Freezing one spin at a time: a lower bound for a 12-site piece of the triangular lattice in the Hubbard model

The sites, with one orbital each, lie on a triangular grid:

   1       2   3
 4   5   6       7
       8   9  10
        11  12

The 18 nearest-neighbour bonds are 2–3, 4–5–6, 8–9–10, 11–12, 1–4, 1–5, 2–6, 3–7, 5–8, 6–8, 6–9, 7–10, 8–11, 9–11, 9–12 and 10–12. The Hamiltonian is H = −t Σ hᵢⱼ + U Σ nᵢ↑nᵢ↓, where hᵢⱼ = Σσ (c†ᵢσ cⱼσ + h.c.) hops along a bond. Here t = 1 and U = 1, so energies are in units of t.

We bound E₀, the lowest energy of this finite lattice model with 10 electrons, from below using only 12×12 matrices.

Bounds are rounded outwards (lower ones down, upper ones up), unless marked “about”. Gaps and percentages come from the printed numbers.

The one-electron levels are −3.522, −2.253, −1.580, −1.289, −0.159, −0.050, 1 (twice), 1.276, 1.423, 1.911 and 2.242, so 10 free electrons close a shell below a gap of 0.109. Minimizing the one-body part and the interaction separately gives about −17.61. From above, the best determinant found, which breaks spin symmetry with |n↑ − n↓| up to 0.41, gives −15.538 and a Lanczos vector of spin 0 over 627,264 determinants gives E₀ ≤ −15.702, a correlation energy of 0.164.

Every multiplet has a state with five electrons of each spin. Write H = H↑ + H↓, where H↑ has the up spins' one-body terms and half of the interaction. The down electrons don't move in H↑ (a Falicov–Kimball model), so its minimum is found by freezing them on five sites, raising those by 0.5, and filling the lowest five levels. H↓ has the same minimum. There are 792 patterns, in 582 symmetry classes, and all were bounded in interval arithmetic in 0.03 s. These are the lowest eight and the highest two. A bond is cut if just one of its ends holds a frozen electron.

frozen on | equivalent patterns | bonds cut | moving electrons there | energy ≥
{1, 7, 8, 9, 12} | 2 | 12 | 1.40 | −8.0173
{1, 2, 8, 9, 12} | 2 | 12 | 1.40 | −8.0168
{1, 5, 8, 9, 12} | 2 | 10 | 1.44 | −8.0077
{1, 4, 8, 9, 12} | 1 | 10 | 1.44 | −8.0073
{2, 5, 8, 9, 12} | 1 | 12 | 1.43 | −8.0070
{5, 7, 8, 9, 12} | 1 | 12 | 1.44 | −8.0061
{2, 7, 8, 9, 12} | 1 | 12 | 1.44 | −8.0050
{1, 2, 7, 8, 12} | 2 | 13 | 1.42 | −7.9989
{2, 3, 7, 10, 11} | 1 | 6 | 2.09 | −7.6719
{2, 3, 6, 7, 10} | 1 | 5 | 2.15 | −7.6717

With {1, 7, 8, 9, 12} frozen, the filled levels are −3.265, −2.076, −1.466, −1.098 and −0.112, and the next is 0.239. Before rounding, the filled levels add up to the table's first energy, so E₀ ≥ 2×(−8.0173) = −16.0346. That closes 83% of the distance from −17.61 to the upper bound and leaves 203% of the correlation energy.

Nothing yet makes the frozen and the moving electrons share one density, as the two spins do at Sᶻ = 0 in any multiplet. Adding Σ wᵢ(nᵢ↑ − nᵢ↓) to H↑ and subtracting it from H↓ leaves H unchanged, and keeps the halves mirror images. A moving electron now pays wᵢ and a frozen one −wᵢ. The table gives mean densities per spin and site for the pattern above, each rounded on its own, and tuned values of w, with w₁ = 0.

equivalent sites | frozen | moving | trial state | w
1, 4 | 1/2 | 0.36 | 0.39 | 0
2 | 0 | 0.41 | 0.49 | 0
3 | 0 | 0.57 | 0.48 | 0.03
5 | 0 | 0.40 | 0.38 | 0
6 | 0 | 0.54 | 0.42 | 0
7 | 1 | 0.30 | 0.48 | 0
8 | 1 | 0.26 | 0.36 | −0.03
9 | 1 | 0.29 | 0.32 | −0.02
10 | 0 | 0.61 | 0.47 | 0
11 | 0 | 0.63 | 0.42 | −0.05
12 | 1 | 0.26 | 0.40 | −0.03

lowest patterns now | bonds cut | filled levels' sum ≥ | Σw over the pattern | energy ≥
{1, 2, 7, 8, 9} | 13 | −8.0247 | −0.05 | −7.9747
{1, 2, 7, 8, 12} | 13 | −8.0343 | −0.06 | −7.9743
{1, 3, 6, 9, 11} | 12 | −8.0134 | −0.04 | −7.9734
{1, 7, 8, 9, 12} | 12 | −8.0533 | −0.08 | −7.9733
{1, 2, 5, 7, 9} | 13 | −7.9930 | −0.02 | −7.9730
{1, 2, 7, 9, 12} | 12 | −8.0220 | −0.05 | −7.9720

So E₀ ≥ 2×(−7.9747) = −15.9494, and the gap shrinks by 26%, to 151% of the correlation energy. For other U and electron numbers N the same steps give:

U | N | a lowest pattern at w = 0 | bonds cut | E₀ ≥ | with tuned w | E₀ ≤ (determinant)
−4 | 10 | {1, 3, 6, 10, 11} | 14 | −30.362 | −30.062 | −27.623
0.5 | 10 | {1, 7, 8, 9, 12} | 12 | −16.772 | −16.712 | −16.545
2 | 10 | {1, 2, 8, 9, 12} | 12 | −14.757 | −14.636 | −13.638
4 | 10 | {1, 2, 7, 8, 12} | 13 | −12.809 | −12.658 | −10.460
8 | 10 | {1, 2, 7, 8, 12} | 13 | −10.624 | −10.345 | −7.277
16 | 10 | {1, 4, 7, 8, 12} | 11 | −8.829 | −8.442 | −5.172
1 | 4 | {2, 3} | 2 | −11.529 | −11.162 | −11.106
1 | 6 | {1, 4, 11} | 5 | −14.231 | −14.078 | −13.917
1 | 8 | {1, 8, 11, 12} | 8 | −16.262 | −16.087 | −15.932
1 | 12 | {1, 4, 5, 8, 9, 12} | 8 | −15.301 | −14.829 | −14.601
1 | 14 | {3, 5, 6, 8, 9, 10, 12} | 9 | −12.505 | −12.153 | −11.819
1 | 16 | {2, 3, 6, 7, 8, 9, 10, 11} | 5 | −9.167 | −8.568 | −8.221